CH₃ torsion in 3-chloro-1-butyne: the A–E splitting

The CH₃ group of 3-chloro-1-butyne (SMILES C#CC(C)Cl) turns about its C–C bond. In cm⁻¹, on 2π-periodic functions,

H = −5.33 d²/dφ² + V, V = 1481(1 − cos 3φ)/2 + 11(1 − cos 6φ)/2.

V was fitted to MP2/def2-TZVP energies along a relaxed scan, and F = 5.33 comes from the reduced moment of inertia; the rounded numbers define H.

H mixes the waves exp(imφ) only within a class of m modulo 3. Let E_A and E_E be the lowest levels for m ≡ 0 and m ≡ 1, and bound δ = E_E − E_A. All claims are about this model, not about experiment.

Bounds, including derived ones, are rounded outwards (lower ones down, upper ones up). Widths, ratios and the difference of two Ritz values come from the printed numbers.

With c = cos 3φ, V = 751.5 − 740.5c − 11c² ≥ 0. The positive function exp(bc) has local energy Hψ/ψ = V + 47.97(bc − b²(1 − c²)). At b = 2.7 that is 401.7987 − 610.981c + 338.7013c², least at c = 0.902, so by Barta's inequality both levels are at least 126.26.

In plane waves the diagonal is 5.33m² + 746, and m is coupled to m ± 3 by −370.25 and to m ± 6 by −2.75. For E_E keep the 7 waves m = −8, −5, −2, 1, 4, 7, 10, whose diagonal entries are 1087.12, 879.25, 767.32, 751.33, 831.28, 1007.17, 1279. The lowest eigenvector of this block is about (0.133, 0.338, 0.543, 0.584, 0.426, 0.212, 0.070), and gives E_E ≤ 134.97.

Since V ≥ 0 and E_E ≤ 135, on the omitted waves H − E_E is at least the diagonal matrix 5.33m² − 135, which is 509.93 at m = −11, 765.77 at m = 13, 909.68 at m = −14 and 1229.48 at m = 16, and larger beyond. Eliminating them (a Schur complement) therefore takes at most Σₘ H_am H_mb/(5.33m² − 135) from the block, as a matrix in a and b. The corners lose 370.25²/509.93 + 2.75²/909.68 = 268.84 at m = −8 and 370.25²/765.77 + 2.75²/1229.48 = 179.02 at m = 10; the off-diagonal entries beside them lose 2.00 and 1.33, and the diagonal loses 0.0148 at m = −5 and 0.00988 at m = 7. With 126.52 subtracted from its diagonal, the lowered block has the positive pivots 691.8, 552.4, 390.6, 270.4, 190.5, 146.1, 0.92. So E_E ≥ 126.52.

Keeping more waves of least |m| in each class gives (fewer than 3 do not bound δ, and are left out):

waves | E_A | E_E | δ | width/final δ | time
3 | ≤ 244.6 | ≤ 249.0 | no bound | – | 3 ms
5 | [46, 152] | [−81, 155] | [−233, 109] | 5.7×10⁸ | 20 ms
7 | [128.67, 134.30] | [126.52, 134.97] | [−8, 7] | 2.5×10⁷ | 30 ms
9 | [131.80, 132.08] | [131.72, 132.16] | [−0.36, 0.36] | 1200000 | 40 ms
11 | [131.9138, 131.9226] | [131.911, 131.927] | [−0.012, 0.014] | 44000 | 60 ms
13 | [131.91651, 131.91669] | [131.91645, 131.91683] | [−0.00024, 0.00032] | 940 | 90 ms
15 | [131.9165545, 131.9165570] | [131.9165544, 131.9165601] | [−2.6×10⁻⁶, 5.6×10⁻⁶] | 14 | 100 ms
17 | [131.916555040, 131.916555063] | [131.916555628, 131.916555687] | [5.65×10⁻⁷, 6.47×10⁻⁷] | 0.14 | 200 ms
19 | [131.91655504387, 131.91655504402] | [131.91655563880, 131.91655563922] | [5.9478×10⁻⁷, 5.9535×10⁻⁷] | 0.00096 | 200 ms
21 | [131.9165550438902, 131.9165550438910] | [131.9165556388598, 131.9165556388620] | [5.949688×10⁻⁷, 5.949718×10⁻⁷] | 5.0×10⁻⁶ | 200 ms

With 3 waves the omitted floor, 191.88 at |m| = 6, is not above the rounded upper bound 244.6, so E_A has no Schur bound. Barta's bound misses E_A by 5.7, or 9600000 times δ, and the Schur bound overtakes it with 7 waves. The two levels' brackets separate with 17 waves. The difference of two Ritz values is no bound: with 15 waves it is 3.1×10⁻⁶. For 3-chloro-1-butyne the splitting is 17.836 to 17.837 kHz, 1.12×10⁻⁷ of the free rotor's value 5.33 cm⁻¹.

Changing one thing at a time:

change | waves | E_A | δ | lower end/5.949688×10⁻⁷
CD₃ (F = 2.71) | 27 | [94.751, 94.752] | [6.358×10⁻¹¹, 6.359×10⁻¹¹] | 0.000107
CT₃ (F = 1.84) | 33 | [78.321, 78.322] | [7.212×10⁻¹⁴, 7.213×10⁻¹⁴] | 1.21×10⁻⁷
cos 6φ term dropped | 21 | [130.19, 130.20] | [6.42549×10⁻⁷, 6.42551×10⁻⁷] | 1.08
coefficient 1481 lowered to 1300 | 19 | [123.59, 123.60] | [2.179×10⁻⁶, 2.181×10⁻⁶] | 3.66
coefficient 1481 raised to 1700 | 23 | [141.33, 141.34] | [1.358×10⁻⁷, 1.359×10⁻⁷] | 0.228

Without the term in cos 6φ H is Mathieu's operator with q = 1481/47.97 ≈ 30.8735. The deep-well formula 287.82·√(2/π)·q^(3/4)·exp(−4√q) gives 6.696×10⁻⁷, which is 1.04 times the certified 6.42549×10⁻⁷.

Gaps and ratios use the printed bounds unless stated. Intermediate decimals and uncertified values are each rounded from full precision. The final splitting is the row with 21 waves.